Ground state of 4 logarithmic charges on the half-line x > −1 beside 2 fixed charges

4 classical unit charges move on the half-line x > −1, with the pair energy −ln|x − x′|. Each also has the energy U(x) = (1/2)x − ln|x + 1| − 3 ln|x|, from a uniform field, a charge 1 fixed at −1 and a charge 3 fixed at 0. Find the lowest energy E₀, and how many charges lie on each side of 0.

Bounds, including the cost of any other n, are rounded outwards (lower ones down, upper ones up). Gaps come from the printed bounds.

With the order fixed, and the number n of charges left of 0, every term is convex, so the energy lies above its tangent plane and a stationary point is that sector's minimum. Following Stieltjes, let y = Π(x − x_i). The force on x_i from the other mobile charges is y″/(2y′), and must equal U′ = 1/2 − 1/(x + 1) − 3/x. So (x² + x)y″ + (−x² + 7x + 6)y′ vanishes at all 4 zeros of y, and is a multiple of y. The leading power fixes the factor as −4x + λ, with λ still free.

Moving −4xy to the left leaves a tridiagonal eigenvalue problem for λ:
1 ↦ 4x
x ↦ 3x² + 7x + 6
x² ↦ 2x³ + 16x² + 14x
x³ ↦ x⁴ + 27x³ + 24x²
x⁴ ↦ 40x⁴ + 36x³
The leading minors of λ minus this matrix, by the three-term recursion, are
λ
λ² − 7λ − 24
λ³ − 23λ² + 46λ + 384
λ⁴ − 50λ³ + 619λ² − 522λ − 9216
λ⁵ − 90λ⁴ + 2583λ³ − 24454λ² + 10008λ + 354816

The last has 5 real roots. Each gives a y with a different n, as isolating its zeros in interval arithmetic shows, so every sector is covered. Σx and E use the unrounded zeros.
λ | Σx | zeros | n | E, at least
−3.113 | 43.113 | 3.946, 7.541, 12.353, 19.272 | 0 | −26.491046
5.786 | 34.214 | −0.783, 6.037, 10.99, 17.971 | 1 | −22.5996
16.231 | 23.769 | −0.868, −0.579, 9.005, 16.212 | 2 | −14.2026
28.475 | 11.525 | −0.909, −0.709, −0.433, 13.576 | 3 | −1.0470
42.621 | −2.621 | −0.933, −0.783, −0.573, −0.332 | 4 | 17.3030
Each sector attains its E, so −26.491046 ≤ E₀ ≤ −26.491045, with n = 0. Any other n costs at least 3.8 more. For n = 0, y ≈ x⁴ − 43.11x³ + 631.1x² − 3676x + 7085.

Cluster bounds, for comparison. Averaging over all subsets of m charges, E is 12/(m(m − 1)) times the mean energy of a subset in the weaker field tU, with t = (m − 1)/3. The same equation gives a subset's minimum. The last column is the gap per pair, relative to the unit coupling.
m | t | best positions | minimum | factor | lower bound | gap
2 | 1/3 | 5.037, 16.518 | −4.82317 | 6 | −28.940 | 41%
3 | 2/3 | 4.315, 9.755, 18.264 | −13.65136 | 2 | −27.303 | 14%